Cutting a C₁₀H₁₀ non-Kekulé diradical with one pentagon into fragments: lower bounds in the Hubbard model

The molecule is C₁₀H₁₀, with the SMILES [CH2]C(=C)C1=CC(=C)C([CH2])=C1. Its 10 carbons, numbered in that order, have one π orbital each, and the 10 bonds are 1–2–3, 4–5–6–7, 8–9, 2–4, 4–10, 6–8 and 8–10. The Hamiltonian is H = −t Σ hᵢⱼ + U Σ nᵢ↑nᵢ↓, where hᵢⱼ = Σσ (c†ᵢσ cⱼσ + h.c.) hops along a bond. Here t = 1 and U = 4, so energies are in units of t.

We bound E₀, the lowest energy of this finite lattice model with 10 π electrons, using interacting pieces of at most six atoms.

Bounds are rounded outwards (lower ones down, upper ones up), unless marked “about”. Gaps and percentages come from the printed numbers.

From above, the best determinant found, which breaks spin symmetry with |n↑ − n↓| up to 0.89, gives −4.295 and a Lanczos vector of spin 0 over 63,504 determinants gives E₀ ≤ −5.375, with a hopping energy of −9.03. For a lower bound, put xᵢ = nᵢ − 1 and qᵢ = xᵢ²/2. Since Σxᵢ = 0, the on-site terms equal 4Σqᵢ, and any multiple μΣxᵢ can be subtracted. If H is cut into pieces, E₀ is at least the sum of their lowest eigenvalues, each taken over all electron numbers N and spins S (Anderson's bound).

Start with the bonds. Each term is shared equally among those of the 10 pieces that contain it. Here μ = 0. Like pieces share a row.

piece | how many | N, S | energy ≥
−h₁₂ + 4q₁ + (4/3)q₂ | 4 | 2, 0 | −1.07037
−h₂₄ + (4/3)(q₂ + q₄) | 2 | 2, 0 | −1.44152
−h₄₅ + (4/3)q₄ + 2q₅ | 4 | 2, 0 | −1.33334

So E₀ ≥ −4×1.07037 − 2×1.44152 − 4×1.33334 = −12.49788. The pieces' ground states disagree: ⟨q₂⟩ is 0.111 in {1, 2} but 0.171 in {2, 4} (the symmetry-averaged trial state has 0.120). Moving a little of a term to the piece where it contributes the higher energy raises the sum.

The next table tunes the shares, then adds a free-electron piece that spans the whole graph (its minimum is −Σ|one-electron levels|), and then lets overlapping pieces trade terms Sᵢ·Sⱼ, xᵢxⱼ and longer hops that cancel in the sum. Each entry has its own tuned μ. A piece that lies inside a larger one is dropped. A linking piece is a bond that those rings miss, with its neighbours if that makes at most six.

pieces | how many | atoms in each | equal | tuned | free piece | trades | gap/hopping energy | seconds
bonds | 10 | 2 | −12.498 | −12.361 | −9.414 | −9.414 | 45% | 0.6
stars (an atom and its neighbours) | 6 | 3–4 | −7.138 | −6.115 | −6.115 | −6.056 | 7.5% | 0.8
connected triples | 14 | 3 | −8.348 | −7.626 | −7.501 | −7.379 | 22% | 1.3
pentagons with linking pieces | 4 | 4–6 | −6.494 | −5.834 | −5.834 | −5.712 | 3.7% | 4.6
connected sets of four | 20 | 4 | −8.231 | −6.103 | −6.102 | −5.860 | 5.4% | 4.8
bonds with all their neighbours | 6 | 5–6 | −6.975 | −5.859 | −5.859 | −5.590 | 2.4% | 9.0

For the bonds with all their neighbours, the three steps remove 70%, 0% and 17% of the equal shares' gap. Without the free piece, the tuned bonds do worse than simply dropping U, which gives about −11.62.

Here is a whole certificate on the pentagons with linking pieces, with the shares from the column “trades” rounded. Here μ = −0.1. One piece is left with no terms. Copies are images under the symmetries of H. A piece's slack is its mean in the symmetry-averaged trial state less its bound.

piece | copies | N, S | energy ≥ | slack
−(h₁₂ + h₂₃ + h₂₄) − 0.42(h₄₅ + h₄,₁₀) + 0.01h₅,₁₀ + 4(q₁ + q₂ + q₃) + 2.68q₄ + 0.35(q₅ + q₁₀) + 0.1(x₁ + x₂ + x₃) + 0.03x₄ + 0.01(x₅ + x₁₀) − 0.08(x₄x₅ + x₄x₁₀) − 0.29x₅x₁₀ + 0.22(S₄·S₅ + S₄·S₁₀) + 0.5S₅·S₁₀ | 1 | 6, 1 | −2.256 | 0.078
−0.58(h₄₅ + h₄,₁₀) − 0.4(h₅₆ + h₈,₁₀) − 0.04(h₅₈ + h₆,₁₀) − 0.01h₅,₁₀ − 0.16h₆₈ + 1.32q₄ + 3.47(q₅ + q₁₀) + 0.35(q₆ + q₈) + 0.07x₄ + 0.03(x₆ + x₈) + 0.08(x₄x₅ + x₄x₁₀) + 0.23(x₅x₆ + x₈x₁₀) + 0.16(x₅x₈ + x₆x₁₀) + 0.29x₅x₁₀ − 0.28x₆x₈ − 0.22(S₄·S₅ + S₄·S₁₀) − 0.17(S₅·S₆ + S₈·S₁₀) − 0.15(S₅·S₈ + S₆·S₁₀) − 0.5S₅·S₁₀ − 0.12S₆·S₈ | 1 | 5, 1/2 | −0.947 | 0.149
−0.6h₅₆ + 0.04h₅₈ − h₆₇ − 0.42h₆₈ + 0.18q₅ + 3.58q₆ + 4q₇ + 0.07q₈ + 0.09x₅ + 0.05x₆ + 0.1x₇ + 0.02x₈ − 0.23x₅x₆ − 0.16x₅x₈ + 0.14x₆x₈ + 0.17S₅·S₆ + 0.15S₅·S₈ + 0.06S₆·S₈ | 2 | 3, 1/2 | −1.266 | 0.066

So E₀ ≥ −2.256 − 0.947 − 2×1.266 = −5.735. The slacks of all copies add up to 0.359, which is this certificate's gap up to rounding, and 42% of that lies in the piece on {4, 5, 6, 8, 10}. The best entry in the table of all the cuts gives −5.590 ≤ E₀ ≤ −5.375.